A local average in the hard-core lattice gas on a two-dimensional net with coordination 2 and 4

The infinite net has sites A, B and C in each cell (x,y). The bonds are A–A(0,1), A–B, A–C(−1,0), B–C, C–C(0,1) and their translates, where a bare letter means cell 0. Each site holds n = 0 or 1 particles. The Boltzmann weight has a factor (1 − nᵢnⱼ) for each bond and 2^nᵢ for each site. Bound ⟨nᵢ⟩ on site B, averaged over the lattice's symmetries, in any periodic Gibbs state.

Bounds are rounded outwards (lower ones down, upper ones up), and the gaps between them come from the printed numbers.

Averaging over lattice symmetries keeps a state Gibbs. In a Gibbs state any finite set of free sites has Boltzmann probabilities given its boundary (the Dobrushin–Lanford–Ruelle equations), but the boundary's distribution is unknown. So any quantity's average lies between its least and greatest conditional mean, and terms that average to zero by symmetry may be added to it first. The tables give these conditional means, with one boundary state for each distinct row of means, and in each ⟨X⟩ is the wanted average. Boundary states that break an exclusion, or leave the free sites no allowed state, cannot occur and are left out.

Let site 0 = B be free, with the boundary 1 = A, 2 = C. Take X = n₀.
boundary | odds 0:1 | X
00 | 1:2 | 2/3
01 | 1:0 | 0
X is least at 01, so ⟨X⟩ ≥ 0. X is greatest at 00, so ⟨X⟩ ≤ 2/3.

Let sites 0 = A and 1 = B be free, with the boundary 2 = A(0,1), 3 = A(0,−1), 4 = C(−1,0), 5 = C. Take X = n₁, Y = n₀, V = n₅ and W = (n₂ + n₃ + n₄ + n₅)/4. By symmetry ⟨Y⟩ = ⟨V⟩ and ⟨Y⟩ = ⟨W⟩.
boundary | odds 00:01:10 | X | Y | V | W | X − (7/13)(Y − V) + (14/55)(Y − W) | X − (8/15)(Y − V) + (11/15)(Y − W)
0000 | 1:2:2 | 2/5 | 2/5 | 0 | 0 | 0.286 | 0.480
0001 | 1:0:2 | 0 | 2/3 | 1 | 1/4 | 0.286 | 29/60
0010 | 1:2:0 | 2/3 | 0 | 0 | 1/4 | 0.603 | 29/60
0011 | 1:0:0 | 0 | 0 | 1 | 1/2 | 0.411 | 0.167
0110 | 1:2:0 | 2/3 | 0 | 0 | 1/2 | 0.539 | 0.300
0111 | 1:0:0 | 0 | 0 | 1 | 3/4 | 0.348 | −0.017
1110 | 1:2:0 | 2/3 | 0 | 0 | 3/4 | 0.476 | 0.117
1111 | 1:0:0 | 0 | 0 | 1 | 1 | 203/715 | −0.200
X − (7/13)(Y − V) + (14/55)(Y − W) is least at 1111, so ⟨X⟩ ≥ 203/715. X − (8/15)(Y − V) + (11/15)(Y − W) is greatest at 0001 and 0010, so ⟨X⟩ ≤ 29/60.

Let sites 0 = A, 1 = B and 2 = C be free, with the boundary 3 = A(0,1), 4 = A(0,−1), 5 = C(−1,0), 6 = A(1,0), 7 = C(0,1), 8 = C(0,−1). Take X = n₁, Y = (n₀ + n₂)/2 and V = (n₃ + n₄ + n₅ + n₆ + n₇ + n₈)/6. By symmetry ⟨Y⟩ = ⟨V⟩.
boundary | odds 000:001:010:100:101 | X | Y | V | X + (5/19)(Y − V) | X + (16/29)(Y − V)
000000 | 1:2:2:2:4 | 2/11 | 6/11 | 0 | 0.325 | 14/29
000001 | 1:0:2:2:0 | 2/5 | 1/5 | 1/6 | 0.409 | 0.418
000011 | 1:0:2:2:0 | 2/5 | 1/5 | 1/3 | 0.365 | 0.326
000111 | 1:0:2:2:0 | 2/5 | 1/5 | 1/2 | 61/190 | 0.234
001001 | 1:0:2:0:0 | 2/3 | 0 | 1/3 | 0.579 | 14/29
001011 | 1:0:2:0:0 | 2/3 | 0 | 1/2 | 0.535 | 0.391
001111 | 1:0:2:0:0 | 2/3 | 0 | 2/3 | 0.491 | 0.299
011111 | 1:0:2:0:0 | 2/3 | 0 | 5/6 | 0.447 | 0.207
111111 | 1:0:2:0:0 | 2/3 | 0 | 1 | 0.404 | 0.115
X + (5/19)(Y − V) is least at 000111, so ⟨X⟩ ≥ 61/190. X + (16/29)(Y − V) is greatest at 000000 and 001001, so ⟨X⟩ ≤ 14/29.

Using every such identity gives a linear program for the boundary states' probabilities. Each row below adds one set of free sites, which replaces any that it contains. Gaps are relative to |⟨nᵢ⟩|, which is 0.411 at the last row's midpoint.
region added | unknowns | ⟨nᵢ⟩ ≥ | ⟨nᵢ⟩ ≤ | gap | time
each single site | 15 | 0.133 | 0.609 | 116% | 0.01 s
A, B | 12 | 0.285 | 0.483 | 48% | <0.01 s
C(−1,0), A | 26 | 0.318 | 0.483 | 40% | 0.01 s
A, A(0,1) | 52 | 0.328 | 0.483 | 38% | 0.03 s
A, B, C | 64 | 0.368 | 0.483 | 28% | 0.02 s
B(−1,0), C(−1,0), A | 74 | 0.381 | 0.483 | 25% | 0.03 s
B(−1,0), C(−1,0), A, B | 64 | 0.381 | 0.471 | 22% | 0.03 s
B(−1,0), C(−1,0), A, B, A(0,1) | 120 | 0.393 | 0.434 | 10% | 0.05 s
B(−1,0), C(−1,0), A, B, A(0,1), B(0,1) | 96 | 0.394 | 0.434 | 9.7% | 0.05 s
A, B, B(−1,1), C(−1,1), A(0,1), A(0,2), B(0,2) | 240 | 0.397 | 0.424 | 6.6% | 0.2 s

In row 10, the range is [0.181, 0.667] from one region and its own symmetries alone, [0.375, 0.455] with identities between single sites and [0.392, 0.427] with some of those between pairs. Using translations as the only lattice symmetry gives [0.394, 0.429]. With the weight 2^(nᵢ) changed to w^(nᵢ), row 10 gives [0.347, 0.362] at w = 5/4, [0.367, 0.387] at w = 3/2, [0.432, 0.473] at w = 3 and [0.463, 0.528] at w = 5.